A ground-state mean from energy bounds: a compass model in a field on an infinite two-leg ladder

Each site has a spin ½ with Pauli matrices X, Y, Z, and a string is a product of these. H is the sum of h over all shifts of the site numbers by multiples of 2. Its ground-state energy is e₀ for each copy of h. Enclose ⟨O⟩ in any ground state that those shifts leave unchanged, for
  (a) h = −Z₁Z₂ − X₁X₃ − X₂X₄ − 2X₁ − 2X₂ − Z₁ − Z₂
    O = X₁ + X₂
  (b) h = Z₁Z₂ + 3X₁X₃ + 3X₂X₄ − Y₁ − Y₂
    O = −Z₁Z₂
  (c) h = −Z₁Z₂ − X₁X₃ − X₂X₄ − 2Z₁ − 2Z₂
    O = X₁X₃ + X₂X₄

Bounds are rounded outwards (lower ones down, upper ones up). Percentages come from the rounded numbers as printed.

(a) For an upper bound, take the state (unnormalized, with Z = 1 on ↑), repeated every two sites:
  6|↑↑⟩ + 4|↑↓⟩ + 4|↓↑⟩ + 3|↓↓⟩ on sites 1 and 2, with ⟨X₁⟩ = ⟨X₂⟩ = 72/77, ⟨Z₁⟩ = ⟨Z₂⟩ = 27/77, ⟨Z₁Z₂⟩ = 13/77
A term's mean is the product of its parts' means in the blocks. This gives ⟨h⟩ = −13/77 − (72/77)·(72/77) − (72/77)·(72/77) − 2·(72/77) − 2·(72/77) − 27/77 − 27/77 ≤ −6.3590.

From here on, consider only states that H's shifts leave unchanged, so that a string and its shifts have the same mean. If K = h + λO has ⟨K⟩ ≥ L in every such state, then in a ground state λ⟨O⟩ is at least L minus the trial energy.

For λ = 3/2, K = −Z₁Z₂ − X₁X₃ − X₂X₄ − (1/2)X₁ − (1/2)X₂ − Z₁ − Z₂. On any set of mutually anticommuting strings P, Σ⟨P⟩² ≤ 1, because the operator Σ⟨P⟩P has the mean Σ⟨P⟩² and squares to that same number. These inequalities can be added with weights. The weighted sets
  1 × {X₁, Z₁}
  1 × {X₂, Z₂}
  1 × {Z₁Z₂, X₁X₃}
  1 × {X₁X₃, Z₁}
  1 × {Z₁Z₂, X₂X₄}
  1 × {X₂X₄, Z₂}
add up to 2⟨Z₁Z₂⟩² + 2⟨X₁X₃⟩² + 2⟨X₂X₄⟩² + ⟨X₁⟩² + ⟨X₂⟩² + 2⟨Z₁⟩² + 2⟨Z₂⟩² ≤ 6. By Cauchy–Schwarz, with each squared coupling divided by its coefficient in that sum,
  ⟨K⟩² ≤ 6·(1/2 + 1/2 + 1/2 + (1/4)/1 + (1/4)/1 + 1/2 + 1/2) = 18,
so ⟨O⟩ ≥ (−√18 + 6.359)/(3/2) ≥ 1.410.

For λ = −4, K = −Z₁Z₂ − X₁X₃ − X₂X₄ − 6X₁ − 6X₂ − Z₁ − Z₂. The weighted sets
  5 × {X₁, Z₁}
  5 × {X₂, Z₂}
  1 × {Z₁Z₂, X₁}
  1 × {Z₁Z₂, X₂}
  1 × {Z₁Z₂, X₁X₃}
  1 × {Z₁Z₂, X₂X₄}
add up to 4⟨Z₁Z₂⟩² + ⟨X₁X₃⟩² + ⟨X₂X₄⟩² + 6⟨X₁⟩² + 6⟨X₂⟩² + 5⟨Z₁⟩² + 5⟨Z₂⟩² ≤ 14. By Cauchy–Schwarz,
  ⟨K⟩² ≤ 14·(1/4 + 1 + 1 + 36/6 + 36/6 + 1/5 + 1/5) = 2051/10,
so ⟨O⟩ ≤ (√(2051/10) − 6.359)/4 ≤ 1.991.

Hence 1.410 ≤ ⟨O⟩ ≤ 1.991, which is 15% of [−2, 2]. Numerically (uncertified, on a ring of 12 sites) ⟨O⟩ ≈ 1.885.

(b) For an upper bound, take these blocks side by side, repeated every four sites:
  5|↑↑⟩ + (5 + i)|↑↓⟩ + (−5 + i)|↓↑⟩ − 5|↓↓⟩ on sites 2 and 4, with ⟨X₂⟩ = −50/51, ⟨Y₂⟩ = ⟨Y₄⟩ = 10/51, ⟨Z₂⟩ = ⟨Z₄⟩ = 0, ⟨X₄⟩ = 50/51, ⟨X₂X₄⟩ = −49/51
  5|↑↑⟩ + (−5 + i)|↑↓⟩ + (5 + i)|↓↑⟩ − 5|↓↓⟩ on sites 3 and 5, with ⟨X₃⟩ = 50/51, ⟨Y₃⟩ = ⟨Y₅⟩ = 10/51, ⟨Z₃⟩ = ⟨Z₅⟩ = 0, ⟨X₅⟩ = −50/51, ⟨X₃X₅⟩ = −49/51
The terms of h and of its shift by 2 give e₀ ≤ [3·(−50/51)·(50/51) + 3·(−49/51) − 10/51 − 10/51 + 3·(−49/51) + 3·(50/51)·(−50/51) − 10/51 − 10/51]/2 = −5339/867 ≤ −6.1580.

For λ = 2, K = −Z₁Z₂ + 3X₁X₃ + 3X₂X₄ − Y₁ − Y₂. The weighted sets
  1 × {Z₁Z₂, X₁X₃, Y₁}
  1 × {Z₁Z₂, X₂X₄, Y₂}
add up to 2⟨Z₁Z₂⟩² + ⟨X₁X₃⟩² + ⟨X₂X₄⟩² + ⟨Y₁⟩² + ⟨Y₂⟩² ≤ 2. By Cauchy–Schwarz,
  ⟨K⟩² ≤ 2·(1/2 + 9 + 9 + 1 + 1) = 41,
so ⟨O⟩ ≥ (−√41 + 6.158)/2 ≥ −0.123.

For λ = −2, K = 3Z₁Z₂ + 3X₁X₃ + 3X₂X₄ − Y₁ − Y₂. The weighted sets
  1 × {Z₁Z₂, X₁X₃, Y₁}
  1 × {Z₁Z₂, X₂X₄, Y₂}
add up to 2⟨Z₁Z₂⟩² + ⟨X₁X₃⟩² + ⟨X₂X₄⟩² + ⟨Y₁⟩² + ⟨Y₂⟩² ≤ 2. By Cauchy–Schwarz,
  ⟨K⟩² ≤ 2·(9/2 + 9 + 9 + 1 + 1) = 49,
so ⟨O⟩ ≤ (√49 − 6.158)/2 ≤ 0.421.

Hence −0.123 ≤ ⟨O⟩ ≤ 0.421, which is 27% of [−1, 1]. Numerically ⟨O⟩ ≈ 0.084.

(c) For an upper bound, take these blocks side by side, repeated every four sites:
  7|↑↑⟩ + |↓↓⟩ on sites 2 and 4, with ⟨X₂⟩ = ⟨X₄⟩ = 0, ⟨Z₂⟩ = ⟨Z₄⟩ = 24/25, ⟨X₂X₄⟩ = 7/25
  7|↑↑⟩ + |↓↓⟩ on sites 3 and 5, with ⟨X₃⟩ = ⟨X₅⟩ = 0, ⟨Z₃⟩ = ⟨Z₅⟩ = 24/25, ⟨X₃X₅⟩ = 7/25
The terms of h and of its shift by 2 give e₀ ≤ [−(24/25)·(24/25) − 7/25 − 2·(24/25) − 2·(24/25) − (24/25)·(24/25) − 7/25 − 2·(24/25) − 2·(24/25)]/2 = −5.0416.

For λ = 1, K = −Z₁Z₂ − 2Z₁ − 2Z₂. The weighted sets
  2 × {Z₁}
  2 × {Z₂}
  1 × {Z₁Z₂}
add up to ⟨Z₁Z₂⟩² + 2⟨Z₁⟩² + 2⟨Z₂⟩² ≤ 5. By Cauchy–Schwarz,
  ⟨K⟩² ≤ 5·(1 + 4/2 + 4/2) = 25,
so ⟨O⟩ ≥ (−√25 + 5.0416) ≥ 0.041.

For λ = −3/2, K = −Z₁Z₂ − (5/2)X₁X₃ − (5/2)X₂X₄ − 2Z₁ − 2Z₂. The weighted sets
  1 × {Z₁Z₂, X₁X₃}
  4 × {X₁X₃, Z₁}
  1 × {Z₁Z₂, X₂X₄}
  4 × {X₂X₄, Z₂}
add up to 2⟨Z₁Z₂⟩² + 5⟨X₁X₃⟩² + 5⟨X₂X₄⟩² + 4⟨Z₁⟩² + 4⟨Z₂⟩² ≤ 10. By Cauchy–Schwarz,
  ⟨K⟩² ≤ 10·(1/2 + (25/4)/5 + (25/4)/5 + 4/4 + 4/4) = 50,
so ⟨O⟩ ≤ (√50 − 5.0416)/(3/2) ≤ 1.353.

Hence 0.041 ≤ ⟨O⟩ ≤ 1.353, which is 33% of [−2, 2]. Numerically ⟨O⟩ ≈ 0.345.